24 + 2 unequal charges on the sphere S² with the Coulomb repulsion 1/r

26 classical particles lie on the unit sphere in ℝ³: 24 of kind A with charge q = 1 and 2 of kind B with charge q = 2. A pair at chord distance r has the energy qq′ times 1/r. Enclose the lowest total energy E₀.

Bounds are rounded outwards (lower ones down, upper ones up). Unless stated otherwise, gaps come from the printed bounds.

With t = x·y = 1 − r²/2, two unit charges have f(t) = 1/(2 − 2t)^(1/2). The zonal polynomials of S² are P₁ = t, P₂ = (3t² − 1)/2, P₃ = (5t³ − 3t)/2, P₄ = (35t⁴ − 30t² + 3)/8, … By the addition theorem, Σ_ij z_i z_j P_k(t_ij) ≥ 0 for any weights z.

First take z = q. Then any h = Σ c_k P_k ≤ f with c₁, c₂, … ≥ 0 gives E₀ ≥ [784c₀ − 32h(1)]/2, as Σq = 28 and Σq² = 32. That is the Delsarte–Yudin problem for M = 49/2 ≈ 24.5 equal particles. If their low multipoles vanished, a particle's partners would have Σ t^j = M⟨t^j⟩ − 1, with the uniform average ⟨t^j⟩, that is −1, 7.1667, −1, 3.9, −1, 2.5, … The best h of degree m touches f at the nodes t of their Gauss or Radau rule, with weights w, and proves 16 Σ w f. The table skips some m, and uses the unrounded t and w.
m | t (w) | f(t) | lower bound
1 | −0.043 (23.5) | 0.6925 | 260.3
2 | −1 (5.84), 0.274 (17.66) | 0.5000, 0.8299 | 281.2
3 | −0.599 (11.62), 0.502 (11.88) | 0.5591, 1.002 | 294.4
4 | −1 (2.56), −0.332 (11.83), 0.602 (9.11) | 0.5000, 0.6127, 1.121 | 299.88
5 | −0.792 (6.29), −0.073 (10.17), 0.671 (7.04) | 0.5283, 0.6827, 1.233 | 303.09
7 | −0.888 (3.45), −0.455 (6.83), 0.157 (7.67), 0.716 (5.55) | 0.5146, 0.5862, 0.7701, 1.326 | 304.678

A single h touches f at the same t for all pairs, whatever their charges. Instead give pairs of the kinds a and b their own h_ab = c_ab + Σ G_k[a, b] P_k ≤ f. If the matrices G_k are positive semidefinite, each multipole term T_k = ½ Σ_ij q_i q_j G_k[a_i, a_j] P_k(t_ij) is nonnegative, and E is a constant plus Σ_pairs qq′(f − h_ab) + Σ T_k. A certificate of degree 4, checked in interval arithmetic, is
h_AA = 0.84989 + 0.5926 P₁ + 0.3667 P₂ + 0.1995 P₃ + 0.0755 P₄
h_AB = 0.84329 + 0.5626 P₁ + 0.3272 P₂ + 0.1593 P₃ + 0.0514 P₄
h_BB = 0.83447 + 0.5342 P₁ + 0.292 P₂ + 0.1273 P₃ + 0.035 P₄
The G_k pass an exact positivity test, with determinants 4.8×10⁻⁵, 1.7×10⁻⁵, 2.0×10⁻⁵, 5.4×10⁻⁷. The constant is qq′c_ab for each pair, less ½q² Σ_k G_k[a, a] for each particle:
E₀ ≥ 276 × 0.84989 + 96 × 0.84329 + 4 × 0.83447 − 12 × 1.2343 − 4 × 0.9885 = 300.09776.

Semidefinite programs give the best certificates. The middle columns are the dual optimum's nearest shell with at least 0.05 partners, as t (partners), and are uncertified.
degree | A around A | A around B | B around B | lower bound | seconds
1 | −0.032 (23) | −0.07 (24) | −0.11 (1) | 260.4 | 0.1
2 | 0.289 (17.35) | 0.235 (17.62) | 0.177 (1) | 281.2 | 0.2
4 | 0.622 (8.93) | 0.542 (9.15) | 0.453 (0.67) | 300.11 | 0.2
6 | 0.729 (5.68) | 0.616 (7.47) | 0.484 (0.07) | 304.755 | 0.4
9 | 0.747 (4.99) | 0.651 (6.48) | −0.668 (0.99) | 305.390 | 0.5
15 | 0.749 (4.87) | 0.651 (6.47) | −0.65 (0.98) | 305.430 | 0.8
24 | 0.749 (4.87) | 0.652 (6.46) | −0.652 (0.99) | 305.430 | 1.2

The best of 800 numerical descents (point group C2) has its nearest pairs in these ranges (up to four in a row).
pairs | t (partners) | energy of all such pairs
A around A | 0.79 to 0.65 (4.83), 0.45 to 0.01 (7), −0.05 to −0.99 (11.17) | 227.0402
A around B | 0.68 to 0.55 (7), 0.13 to 0.02 (7), −0.06 (1), −0.22 (1) | 76.3653
B around B | −0.67 (1) | 2.1896
So 305.430 ≤ E₀ ≤ 305.596. Relative to the correlation energy (the 70.40 saved over random positions), the gap is 1.3% with a single h of degree 7, and with matrices 64% at degree 1, 35% at 2, 7.8% at 4, 1.2% at 6, 0.29% at 9, 0.24% at 15 and 0.24% at 24.

From unrounded values, the last gap comes from f − h on AA pairs (32%), f − h on AB pairs (16%), T₁₁ (12%), T₈ (11%) and other terms, each no larger (29% in all). In the degree-24 certificate, the top eigenvectors of G₁, G₂, …, times the charges, weight a B 1.84, 1.68, 1.48, 1.22, 0.91, 0.48, −0.004 times as much as an A, against the charge ratio 2.